Ising model on the hexagonal lattice of chains, with J₁, J₂, W₁, W₂ and h

The infinite hexagonal lattice of chains consists of the integer points (x, y, z), with metric R² = 3x² + 3xy + 3y² + 2z². Each site has a spin σ = ±1, and H = Σ J σᵢσⱼ + Σ W σᵢσⱼσₖ − Σ h σᵢ, counting each pair once, with couplings labelled by symmetry class. W₁ acts on every image of the equilateral triangle (0,0,0), (1,0,0), (0,1,0) (2 per site). W₂ acts on every image of the right triangle (0,0,0), (1,0,0), (0,0,1) (12 per site).

class | R² | example | pairs per site
1 | 2 | (0,0,0) to (0,0,1) | 1
2 | 3 | (0,0,0) to (1,0,0) | 3

Bound the ground-state energy per site, E₀, for (J₁, J₂, W₁, W₂, h) = (−12, 1, −3, 2, 1), (3, −1, 1, 1, 11) and (−5, −2, 1, 1, 19).

With spatial averages M = ⟨σ⟩, C = ⟨σᵢσⱼ⟩ and T = ⟨σᵢσⱼσₖ⟩, the energy per site is E = J₁C₁ + 3J₂C₂ + 2W₁T₁ + 12W₂T₂ − hM. An inequality that holds in every state of a small cluster can be averaged over all the cluster's symmetry images. That makes it a linear constraint on these moments in any configuration, periodic or not. Below, a, b, c, … are the values on a cluster's sites, in order, and brackets give the classes of their pairs. Each step adds a constraint that the last optimum violates, and minimizes E again. The steps were picked from a wider search, with the final certificate known.

For (−12, 1, −3, 2, 1), E = −M − 12C₁ + 3C₂ − 6T₁ + 24T₂. Term by term, E ≥ −46 at the moments (M, C₁, C₂, T₁, T₂) = (1, 1, −1, 1, −1).
On the pair a (0,0,0), b (1,0,0) [in class 2], L₁ = ⟨(1−a)(1−b)⟩ = 1 − 2M + C₂ ≥ 0. It was −2 at the last optimum; now linear programming gives E ≥ −45 at (0, 1, −1, 1, −1).
On the equilateral triangle a (0,0,0), b (1,0,0), c (0,1,0) [all pairs in class 2], ⟨(a+b+c)²⟩ = 3 + 6C₂ ≥ 1, as the sum is odd, so L₂ = 1 + 3C₂ ≥ 0. It was −2; now E ≥ −130/3 at (1/3, 1, −1/3, 1, −1).
On (0,0,0), (1,0,0), (0,0,1) [ac in class 1; abc in T₂], ⟨(1−a)(1−b)(1+c) + (1+a)(1−b)(1−c)⟩ = 2 − 2M − 2C₁ + 2T₂, so L₃ = 1 − M − C₁ + T₂ ≥ 0. It was −4/3; now E ≥ −42 at (−1, 1, −1/3, 1, −1).
On (0,0,0), (1,0,0), (0,1,0), add these lines, whose means follow the arrows:
  a + b + c → 3M
  −(ab + ac + bc) → −3C₂
  −3abc → −3T₁
Over 2³ states the least sum is −3, so L₄ = 1 + M − C₂ − T₁ ≥ 0. It was −2/3; now E ≥ −38 at (−1, 1, −1/3, 1/3, −1).
On (0,0,0), (1,0,0), (0,0,1) [ab in class 2; abc in T₂], ⟨(1−a)(1−b)(1+c) + (1+a)(1+b)(1+c)⟩ = 2 + 2M + 2C₂ + 2T₂, so L₅ = 1 + M + C₂ + T₂ ≥ 0. It was −4/3; now E ≥ −30 at (0, 0, 0, 1, −1).
On the rectangle a (0,0,0), b (1,0,0), c (0,0,1), d (1,0,1), add:
  ab + cd → 2C₂
  abc + abd + acd + bcd → 4T₂
Over 2⁴ states the least sum is −2, so L₆ = 1 + C₂ + 2T₂ ≥ 0. It was −1; now E ≥ −80/3 at (−1/3, 1, −1/3, 1, −1/3).
The certificate is E + 80/3 = 12L₃ + (17/3)L₄ + (16/3)L₅ + (10/3)L₆ + (1/3)(1 − T₁), in which no term is negative. From above, a search of periodic cells suggests σ = +1 only where x − y ≡ 0 mod 3 (3-site cell). Per cell 0 of 3 and 6 of 9 pairs are antiparallel, which matches the optimum, so E₀ = −80/3.
Relative to the ordering energy (a uniformly random configuration’s energy minus this one’s), 80/3, the gap went 73%, 69%, 63%, 58%, 43%, 13%, 0, and dropping one constraint reopens it to 50% (L₃), 43% (L₄) or 13% (L₆). Dropping just L₅ costs nothing. For general couplings the multipliers are −J₁ on L₃, (12W₂ − 6J₂ − h)/3 on L₄, (6J₂ − 3J₁ − 12W₂ − 2h)/3 on L₅, (3J₁ − 3J₂ + 24W₂ + h)/3 on L₆ and (6J₂ − 6W₁ − 12W₂ + h)/3 on (1 − T₁). Varying h alone, the proof holds for 0 ≤ h ≤ 9.

For (3, −1, 1, 1, 11), E = −11M + 3C₁ − 3C₂ + 2T₁ + 12T₂. With L₁ to L₆, E ≥ −31 at (1, −1, 1, −1, −1).
On (0,0,0), (0,0,1) [in class 1], L₇ = ⟨(1−a)(1−b)⟩ = 1 − 2M + C₁ ≥ 0. It was −2; now E ≥ −65/3 at (1/3, −1/3, 1, −1, −1).
On the sites of L₅, ⟨(1−a)(1+b)(1−c) + (1+a)(1−b)(1−c)⟩ = 2 − 2M − 2C₂ + 2T₂, so L₈ = 1 − M − C₂ + T₂ ≥ 0. It was −4/3; now E ≥ −14 at (0, −1, 1/3, −1, −2/3).
On the sites of L₆, add:
  ac + bd → 2C₁
  abc + abd + acd + bcd → 4T₂
Over 2⁴ states the least sum is −2, so L₉ = 1 + C₁ + 2T₂ ≥ 0. It was −4/3; now E ≥ −27/2 at (1/2, 0, 0, −1, −1/2).
On the tetrahedron a (0,0,0), b (1,0,0), c (0,1,0), d (0,0,1), add:
  2d − (a + b + c) → −M
  −2ad → −2C₁
  ab + ac + bc → 3C₂
  abc → T₁
  2(abd + acd) → 4T₂
Over 2⁴ states the least sum is −3, so L₁₀ = 3 − M − 2C₁ + 3C₂ + T₁ + 4T₂ ≥ 0. It was −1/2; now E ≥ −197/15 at (7/15, −1/15, 1/15, −1, −7/15).
On the sites of L₄, add:
  −(a + b + c) → −3M
  −(ab + ac + bc) → −3C₂
  3abc → 3T₁
Over 2³ states the least sum is −3, so L₁₁ = 1 − M − C₂ + T₁ ≥ 0. It was −8/15; now E ≥ −25/2 at (1/2, 0, 0, −1/2, −1/2).
On a (0,0,0), b (1,0,0), c (0,1,0), d (0,0,1), e (1,0,1), add:
  c − (a + b) − 2(d + e) → −5M
  ad + be → 2C₁
  −(ab + ac + bc) → −3C₂
  abc → T₁
  2(acd + bce) + abd + abe + ade + bde → 8T₂
Over 2⁵ states the least sum is −5, so L₁₂ = 5 − 5M + 2C₁ − 3C₂ + T₁ + 8T₂ ≥ 0. It was −2; now E ≥ −29/3 at (1/3, −1/3, −1/3, −1, −1/3).
The certificate is E + 29/3 = (5/3)L₁ + (1/6)L₁₁ + (3/2)L₁₂ + (1/3)(1 + T₁). Take σ = −1 only where x − y − z ≡ 0 mod 3 (3-site cell). Per cell 2 of 3 and 6 of 9 pairs are antiparallel, which matches the optimum, so E₀ = −29/3.
Relative to the ordering energy, 29/3, the gap went 221%, 124%, 45%, 40%, 36%, 29%, 0, and dropping one constraint reopens it to 3.4% (L₁), 1.6% (L₁₁) or 29% (L₁₂). For general couplings the multipliers are (3J₂ + 3W₂ + h − 2J₁)/3 on L₁, J₁ − 3W₂ on L₇, (2h − 4J₁ − 12J₂ − 21W₂)/6 on L₁₁, 3W₂/2 on L₁₂ and (2J₁ + 6J₂ + 6W₁ + 6W₂ − h)/3 on (1 + T₁). Varying W₂ alone, the proof holds for 5/6 ≤ W₂ ≤ 1.

For (−5, −2, 1, 1, 19), E = −19M − 5C₁ − 6C₂ + 2T₁ + 12T₂. With L₁ to L₁₂, E ≥ −82/5 at (3/5, 1/5, 1/5, −1/5, −1/5).
On a (0,0,0), b (1,0,0), c (0,1,0), d (0,0,1), e (1,0,1), f (0,1,1), add:
  −5(a + b + c + d + e + f) → −30M
  2(ad + be + cf) → 6C₁
  −3(ab + ac + bc + de + df + ef) → −18C₂
  3(abc + def) → 6T₁
  3(abd + abe + acd + acf + ade + adf + bce + bcf + bde + bef + cdf + cef) → 36T₂
Over 2⁶ states the least sum is −24, so L₁₃ = 4 − 5M + C₁ − 3C₂ + T₁ + 6T₂ ≥ 0. It was −4/5; now E ≥ −49/3 at (2/3, 1/3, 1/3, 0, 0).
The certificate is E + 49/3 = (23/3)L₃ + (31/12)L₇ + (23/6)L₈ + (23/12)L₁₁ + (1/12)L₁₃. Take σ = −1 only where 2x − 2y + 3z ≡ 0 mod 6 (6-site cell). Per cell 2 of 6 and 6 of 18 pairs are antiparallel, which matches the optimum, so E₀ = −49/3.
Relative to the ordering energy, 49/3, the gap went 0.41%, 0, and dropping one constraint reopens it to 25% (L₃), 12% (L₈), 22% (L₁₁) or 0.41% (L₁₃). Dropping just L₇ costs nothing. The simpler choice of σ = +1 everywhere has moments (1, 1, 1, 1, 1), so the certificate's nonzero term is L₁₃ = 4, and it lies (1/12)·4 = 1/3 above the lower bound.

The searches whose results were kept took 2 s.